A Delsarte–Yudin test of the axes through an eigenspace embedding of the point graph of a generalized quadrangle of order (5, 3) as a ground state of 1/(r² + 2) on ℝP⁴⁹

N = 96 undirected axes in ℝ⁵⁰ act as classical particles. Two at an angle θ have the distance r = sin θ. The energy E sums 1/(r² + 2) over all 4560 pairs, and E₀ is its minimum. The candidate is the axes through the vertices of the point graph of a generalized quadrangle of order (5, 3), which is distance-regular with intersection array {20, 15; 1, 4}, projected on the eigenspace −4 of its adjacency matrix and normalized.

Bounds are rounded outwards (lower ones down, upper ones up). Unlike other decimals, differences from a bound (also as percentages) use its printed value.

A vertex has 20, 75 others at graph distances 1, 2. The eigenvalue equation for the inner products t_i at distance i reads 20t₁ = −4, 1 + 4t₁ + 15t₂ = −4t₁, so they are −1/5, 1/25. Their squares sum to 48/25 over all vertices, which confirms the dimension 96/(48/25) = 50. For axes these inner products are squared.

With t = cos²θ, a pair has f(t) = 1/(3 − t). The zonal polynomials of ℝP⁴⁹ are P₁ = (50t − 1)/49, P₂ = (936t² − 104t + 1)/833, P₃ = (58464t³ − 15120t² + 810t − 5)/44149, … Decimals are calculated from unrounded values, and then rounded.
t | partners n | f | P₁ | P₂ | P₃
1/625 | 75 | 625/1874 | −23/1225 | 0.0010036 | −8.4769×10⁻⁵
1/25 | 20 | 25/74 | 1/49 | −1039/520625 | 0.00015741
So E/N = ½ Σ n f = 2202875/138676. The candidate's structure factors S_k = 1 + Σ n P_k are S₁ = 0, S₂ = 1.0354, S₃ = 0.99679, so it's a 1-design. Any configuration's S_k are sums of squares, and for h = Σ c_k P_k,
2E/N = 96c₀ − h(1) + Σ n (f − h) + Σ_(k≥1) c_k S_k.
A bound needs h ≤ f and c₁, c₂, … ≥ 0.

Interpolating f at its own 1/625, 1/625, 1/25, 1/25 gives Newton coefficients 625/1874, 0.111229725, 0.0375776096, 0.0126951384, and h = 0.335599638 + 0.113106115 P₁ + 0.0358763178 P₂ + 0.0095867143 P₃. It proves E₀/N ≥ 15.86169, and misses the candidate by (c₂S₂ + c₃S₃)/2 ≈ 0.0234.

With S₁ = 0 the 95 partners have the mean t = 23/2375, so Jensen's inequality suggests a tangent nearby. At t = 1/100, f = 100/299 and f′ = 10000/89401, so the tangent is h = 30000/89401 + (9800/89401) P₁. The slack f − h = (10000/89401)(t − 1/100)²/(3 − t) is nonnegative on [0, 1). Hence E₀/N ≥ (96c₀ − h(1))/2 = (96 × 30000/89401 − 39800/89401)/2, and
15.884609 ≤ E₀/N ≤ 15.885049.

These bounds differ by 0.000440, which is 0.79% of the 0.0559 saved over random positions. Of the slack, 22.5% comes from t = 1/625 and 77.5% from t = 1/25.